Sum-rule bounds on the polarizability of HPP⁻

HPP⁻ lies in the yz plane, with z pointing from P to P′ and H on the +y side. It has P–H = 1.50 Å, P–P′ = 2.02 Å and ∠HPP′ = 108°. Ĥ is the Coulomb Hamiltonian of 8 electrons (24 more are frozen) in 8 orbitals: 11a′² 12a′² 3a″² 13a′² of Hartree–Fock (RHF) in aug-cc-pVDZ, and the 4 virtual combinations spanning their coupled response to an electric field along z. Its rounded integrals define a finite-basis problem, not the continuum one. Energies are in Eh, with totals counted from E(RHF) = −682.044 Eh. The Fock levels are 11a′ −0.263 (44% on P), 12a′ −0.174 (54% on P), 3a″ −0.137 (62% on P), 13a′ −0.068 (82% on P′), v₁ 0.203, v₂ 0.255, v₃ 0.290 and v₄ 0.392. Percentages are uncertified weights of orbitals on atoms and, below, of vectors in excitations i → a of the RHF determinant (only the largest are listed).

ψ is the lowest of 924 ¹A′ states (in Cs). An excited state n, at ω above it, has strength s = |⟨n|Z|ψ⟩|², where Z sums the electrons' coordinates. Bound α_zz = 2Σs/ω in atomic units, from the sums m_k = Σsωᵏ, which are expectation values in ψ, and a sharp floor under ω. Bounds are rounded outwards. Widths are taken from the printed bounds; other table entries, intermediate steps and diagnostics use unrounded values.

Z takes ψ into 923 excited ¹A′ states, as 32% 3a″ → v₁, 28% 12a′ → v₂ and 18% 13a′ → v₃. The lowest (90% 13a′ → v₂) has ω ≥ Δ = 0.134. Both ψ and Δ come from an untimed diagonalization, and are then verified. The sums are m₀ = 12.7646, m₁ = 3.20365, m₂ = 0.868149 and m₃ = 0.262054. Putting every ω at Δ gives Unsöld's α_zz ≤ 2m₀/Δ = 25.529/0.134 ≈ 191. The mean is a₁ = m₁/m₀ = 0.25098, so by convexity α_zz ≥ 25.529/0.25098 ≈ 101. With the variance b₁² = m₂/m₀ − a₁² ≈ 0.005022, the worst case is a 2×2 matrix with elements a₁, b₁ and a* that has one level at Δ. That needs a* = 0.134 + 0.005022/(0.25098 − 0.134) ≈ 0.1769, so α_zz ≤ 25.529/(0.25098 − 0.005022/0.1769) ≈ 115. From m₃ the true element is a₂ ≈ 0.4381, and 25.529/(0.25098 − 0.005022/0.4381) ≈ 106.5 is a lower bound again. In general the sums through m_2k fix k Lanczos steps, and α_zz = 2m₀/(a₁ − b₁²/(a₂ − b₂²/…)). As the derivatives of 1/ω alternate in sign, this is too low when cut off after a_k (Gauss), and too high when closed by the a* that puts a pole at Δ (Radau):
k | a_k | b_k | a* | α_zz ≥ | ≤ | width/middle
1 | 0.2510 | 0.07086 | 0.1769 | 101 | 115 | 13%
2 | 0.4381 | 0.2455 | 0.3648 | 106.5 | 109.8 | 3.1%
3 | 0.6991 | 0.3486 | 0.4976 | 107.85 | 108.85 | 0.92%
4 | 1.025 | 0.4401 | 0.5013 | 108.19 | 108.52 | 0.30%
5 | 1.104 | 0.5708 | 0.6745 | 108.29 | 108.42 | 0.12%
6 | 1.217 | 0.6049 | 0.8081 | 108.333 | 108.384 | 0.047%
7 | 1.422 | 0.6562 | 0.8351 | 108.352 | 108.374 | 0.020%

The 7 steps take 7 ms. At k = 2, Gauss puts the rounded strengths 11.47 at 0.227 and 1.29 at 0.462, and Radau 1.87 at 0.134, 10.67 at 0.263 and 0.22 at 0.657. The uncertified spectrum's main lines are 2.87 at 0.191 (66% 3a″ → v₁), 4.27 at 0.245 (66% 12a′ → v₂) and 1.38 at 0.271 (35% 13a′ → v₄). Radau's pole at Δ gives 25% of its bound, but the real level only 5.3% of α_zz. The upper side has 44% of the unrounded slack. The oscillator strengths sum to 2m₁ = 6.41, against 8 active electrons.

For comparison, coupled Hartree–Fock with all electrons and all of aug-cc-pVDZ gives α_zz = 113 (uncertified). At a frequency ν < 0.134, 2/ω becomes 1/(ω − ν) + 1/(ω + ν). At k = 7, the ν² coefficient of α_zz lies in [2315, 2332], and α_zz(ν) in:
ν | k = 1 | k = 2 | k = 7
0.04 | [104, 121] | [109.8, 114.5] | [112.219, 112.277]
0.08 | [113, 149] | [121, 134] | [126.26, 126.73]
0.12 | [131, 335] | [146, 245] | [165, 180]

Changing P–P′ from 2.02 Å, with new orbitals:
P–P′ | Δ | m₀ | a₁ | b₁ | α_zz at k = 1 | at k = 7
1.80 Å | 0.138 | 11.90 | 0.2515 | 0.0732 | [94.6, 107.0] | [102.727, 102.750]
2.40 Å | 0.120 | 13.80 | 0.2305 | 0.0783 | [119, 142] | [130.721, 130.766]
2.70 Å | 0.093 | 15.51 | 0.2157 | 0.0715 | [143, 175] | [157.04, 157.15]

So α_zz rises at each step from 1.80 Å to 2.70 Å.